Casimir inequalities for the spin-1 Heisenberg triangular tube

Each cell n ∈ ℤ has spins aₙ, bₙ and cₙ of length 1 (ħ = 1), and

H = Σₙ [−2 (aₙ·aₙ₊₁ + bₙ·bₙ₊₁ + cₙ·cₙ₊₁) + aₙ·bₙ + bₙ·cₙ + aₙ·cₙ].

Bound the ground-state energy per cell, e, in exact rationals by adding angular momenta.

Bounds and percentage ranges are rounded outwards (lower ends down, upper ends up). The gap and percentages come from the printed bounds.

Averaged over n, let x = ⟨aₙ·aₙ₊₁ + bₙ·bₙ₊₁ + cₙ·cₙ₊₁⟩/3 and y = ⟨aₙ·bₙ + aₙ·cₙ + bₙ·cₙ⟩/3, so that e = −6x + 3y. A block here is two groups of spins, with one coupling inside each and one between them. The pairs in a group of total length A add up to [A(A + 1) − Σs(s + 1)]/2, and groups of lengths A ≥ B have a scalar product in [−B(A + 1), AB]. A block's lowest level, averaged over its images under the lattice's symmetries, is a linear inequality on the means, and a linear program combines these.

Single bonds give x ≤ 1 and y ≥ −2, so e ≥ −6 − 6 = −12.

Blocks of three spins:
- (a₁ + b₁ + c₁)² ≥ 0 puts its three pairs' sum at or above (0 − 3×2)/2, so y ≥ −1 (the last optimum had −2).
Then e = −6x + 3y ≥ −6 − 3 = −9. An optimal point is x = 1, y = −1. Such blocks of four, five or six gain nothing in x and y alone.

All two-group blocks of up to six among seven consecutive spins (ordered a₁, b₁, c₁, a₂, …), with 5 unknowns, stay at −9.

From above, take products of blocks in which two groups at full length are coupled to their least total spin. The projection theorem gives the moments, and a bond between blocks has their product. Periods of 1, 2 and 3 cells were searched.
- Single spins, repeated every cell: point a₁, b₁ up and c₁ down. Then x = 1 and y = (1 − 2×1)/3 = −1/3, so e ≤ −7.
- Pairs: nothing lower was found.
- Up to four spins: nothing lower was found.

Numerically, weighted clusters of 8 spins certify e ≥ −8.090 (0.2 s for the best cluster tried), and a matrix-product state of bond dimension 32 certifies e ≤ −7.827 (1 s). The gap between the rational bounds −9 and −7 is 2.00, about 26% of |e| ≈ 7.827. By the numerical bounds, the rational lower bound's own error is 45 to 59% of that gap.

The matrix-product state has x = 0.974 and y = −0.661 (uncertified). Its excess over −9 is the sum of each inequality's slack times its multiplier:

inequality | slack | multiplier | product
x ≤ 1 | 0.026 | 6 | 0.156
y ≥ −1 | 0.339 | 3 | 1.017

These products, from the rounded means, add up to 1.173.